Two protons and three neutrons in the 0d5/2 shell with a Gaussian force: bounds on the lowest T = 1/2 level

Two protons and three neutrons occupy one j = 5/2 orbit, a finite basis of 12 states, as in the simplest model of ²¹Ne on a ¹⁶O core. In MeV,
H = −2 n₀ − 0.83 n₁ − 0.36 n₂ − 0.98 n₃ − 0.04 n₄ − 2.29 n₅,
where n_J counts the pairs of angular momentum J = 0, …, 5 (isospin 1 for even J, 0 for odd). The pair energies come, scaled and rounded, from an attraction ∝ exp(−r²/μ²) in even partial waves, and a repulsion half as strong in odd ones, with μ = 1 in units of the oscillator length. Bound E, the lowest of the 24 levels with isospin T = 1/2 and any total spin I.

Bounds are rounded outwards (lower ones down, upper ones up), and the certificate's collected terms down. Gaps and percentages come from the printed numbers.

⟨H⟩ depends only on the mean n_J ≥ 0, so minimizing it under any conditions that every state obeys bounds E from below. There are 5·4/2 = 10 pairs, so E ≥ 10·(−2.29) = −22.9. Written as a sum over pairs, T² fixes Y = n₀ + n₂ + n₄ at T(T + 1)/2 + 3·5·3/8 = 6. These sum rules give −21.16, at n₀ = 6 and n₅ = 4.

The square of the rank-k multipole operator (k = 1, …, 5) can't be negative. Recoupled into pairs, it is G_k = 5 + 2 Σ R_k(J) n_J ≥ 0, with R_k(J) = −6(−1)^J{5/2 5/2 J; 5/2 5/2 k} (a 6j symbol). The isovector one (k ≥ 1) is G′_k = 15 + 2 (Σ_(J even) − 3 Σ_(J odd)) R_k(J) n_J ≥ 0. The SO(5) quasi-spin Casimir gives n₀ = [(5 − v)(13 − v)/4 + t(t + 1) − 3/4]/6 at seniority v and reduced isospin t. State counting allows (v, t) = (1, 1/2), (3, 3/2), (3, 1/2) and (5, 1/2), with n₀ = 2, 4/3, 5/6 and 0, so n₀ ≤ 2.

Of these 11 inequalities the minimum violates five. Each step imposes the violated one that raises the bound most. Only the closest runners-up are named, and bounds come from the unrounded minima.
1. G₅ = 5 − (462 n₀ − 330 n₁ + 165 n₂ − 55 n₃ + 11 n₄ − n₅)/231 is −6.98 there. Imposing G₅ ≥ 0 gives E ≥ −14.16, at n₀ ≈ 2.42, n₄ ≈ 3.58 and n₅ = 4. In its place, n₀ ≤ 2 would give −14.60, G₃ (which was −6.0) would give −17.66 and G′₁ (which was −14) would give −19.01.
2. Imposing n₀ ≤ 2 gives E ≥ −13.72, at n₀ = 2, n₂ ≈ 1.24, n₄ ≈ 2.76 and n₅ = 4. In its place, G₃ (which was −2.1) would give −13.80 and G′₁ (which was −6.0) would give −14.13.
3. G′₁ = 15 − (70 n₀ − 186 n₁ + 46 n₂ − 66 n₃ − 10 n₄ + 150 n₅)/35 is −6.98 there. Imposing G′₁ ≥ 0 gives E ≥ −12.84, at n₀ = 2, n₁ ≈ 1.13, n₂ ≈ 3.65, n₄ ≈ 0.346 and n₅ ≈ 2.87.
4. G₁ = 5 − (70 n₀ + 62 n₁ + 46 n₂ + 22 n₃ − 10 n₄ − 50 n₅)/35 is −1.60 there. Imposing G₁ ≥ 0 gives E ≥ −12.79, at n₀ = 2, n₁ ≈ 1.004, n₂ ≈ 2.902, n₄ ≈ 1.098 and n₅ ≈ 2.996.
Now all 11 hold, and G₅ is no longer tight. For a certificate, subtract the conditions with rounded multipliers, collect terms, and give all 10 pairs the lowest coefficient:
H ≥ H − 1.503 (2 − n₀) − 0.1641 G′₁ − 0.03594 G₁ − 1.541 (Y − 6)
≥ 3.5988 − 1.6380 n₀ − 1.6385 n₁ − 1.6381 n₂ − 1.2669 n₃ − 1.6382 n₄ − 1.6381 n₅
≥ 3.5988 − 10·1.6385 ≥ −12.79.
Leaving out one group at a time, the linear program falls to −13.72 without the G′_k, to −13.52 without seniority and to −12.87 without the odd-rank G_k, and can spare the even-rank G_k.

Trial states in this sector bound E from above. The one of seniority 1, with n_J ≈ 2.00, 0.57, 1.43, 1.33, 2.57, 2.10, gives E ≤ −11.19. The best T = 1/2 vector in 36 determinants (10 ms), with n_J ≈ 1.90, 0.78, 1.78, 0.86, 2.32, 2.37, gives E ≤ −11.43. The best vector's excess of 1.36 MeV over −12.79 comes from the certificate's terms (multiplier times value in the unrounded state), led by 0.1641·5.13 for G′₁ (62%), 0.3716·0.856 for n₃ (23%), 1.503·0.104 for (2 − n₀) (11%) and 0.03594·1.00 for G₁ (3%). The other 1% is rounding and smaller terms.

For O of the form a†a†a† (T1) or a†a†a (T2), the three-body terms of O†O + OO† ≥ 0 cancel, which leaves 25 matrix conditions on the n_J, of size ≤ 6. Step 4 violates eight, above all T2 at rank 7/2 and isospin 1/2. That one implies −71 n₀ + 224 n₁ − 25 n₂ + 189 n₃ + 36 n₄ − 56 n₅ ≥ 0, where step 4 has −118, and this cut alone gives −12.17. With all 25, a minimum (uncertified) has n_J ≈ 2.00, 1.12, 2.23, 0.20, 1.77, 2.68.
conditions | E ≥ | gap | time
sum rules | −21.16 | 305% | <1 ms
linear program | −12.79 | 43% | 1 ms
+ T1 | −12.65 | 38% | 20 ms
+ T2 | −12.14 | 22% | 30 ms
Gaps to the upper bound are shares of the 3.19 MeV of binding below −8.24, the mean energy of all T = 1/2 states. So −12.14 ≤ E ≤ −11.43 MeV, with the lower bound from the T2 row, whose own certificate isn't printed.

With two protons, other numbers of neutrons and the least isospin that each allows, the two lower bounds and the upper one are:
neutrons | levels | linear program | + T1, T2 | E ≤
1 | 9 | −5.86 | −5.54 | −4.98
2 | 13 | −10.66 | −10.00 | −9.96
3 | 24 | −12.79 | −12.14 | −11.43
4 | 23 | −16.22 | −14.97 | −14.92
5 | 11 | −17.49 | −16.64 | −15.99
The second difference E(2) + E(4) − 2E(3) is therefore between −2.11 and −0.60 MeV. So E(3) lies above the mean of its neighbours.